Zero-energy scattering off a soft barrier

In three dimensions H = −∇² + V (ħ²/2m = 1), with V = 100/r for r < 1 and V = 0 beyond. The regular zero-energy solution with ℓ = 2 has the radial part r²(1 − a/r⁵) outside. Enclose a.

Bounds are rounded outwards (lower ones down, upper ones up). Gaps and percentages come from the rounded numbers as printed.

Write that part as r²f. Then f + Kf = 1, where K takes each rⁿ in Vf to ((n + 7)/5 − rⁿ⁺²)/((n + 2)(n + 7)). K is positive for the product (f, g) = (1/5)∫Vfg r⁶dr, and a = (1, (1 + K)⁻¹1). The Born terms are mₖ = (1, Kᵏ1).

m₀ = (1, 1) = 10/3. As K ≥ 0, a ≤ 10/3 < 3.334.

K1 = 20 − 50r/3, so m₁ = (1, K1) = 200/3 − 1000/21 = 400/21. Schwinger's a ≥ 2(1, g) − (g, (1 + K)g) with constant g gives a ≥ m₀²/(m₀ + m₁) = (10/3)²/(470/21) = 70/141 > 0.496.

m₂ = (K1, K1) = 4000/3 − 40000/21 + 6250/9 = 7750/63. The same step on m₀ − a = (1, K(1 + K)⁻¹1) gives a ≤ m₀ − m₁²/(m₁ + m₂) = 10/3 − (400/21)²/(8950/63) = 2930/3759 < 0.780.

K²1 = 700/3 − 1000r/3 + 2500r²/21, so m₃ = (K1, K²1) = 140000/9 − 1900000/63 + 1250000/63 − 2500000/567 = 470000/567. With g spanned by 1 and K1, the matrix of 1 + K is M = [[470/21, 8950/63], [8950/63, 539750/567]], and b = (m₀, m₁) gives a ≥ b·M⁻¹b = 70/141 + (−6250/2961)²/(1337500/26649) = 1315/2247 > 0.585.

So 0.585 ≤ a ≤ 0.780, a gap of 32% of a itself. Numerically (uncertified) a ≈ 0.6022. On the same scale the lower bounds 0.496 and 0.585 miss it by 18% and 2.9%, and the upper bounds 3.334 and 0.780 by 454% and 30%. The partial sums of the Born series Σ(−1)ᵏmₖ are 3.33, −15.7, 107 and −722, and it diverges, since its terms have begun to grow.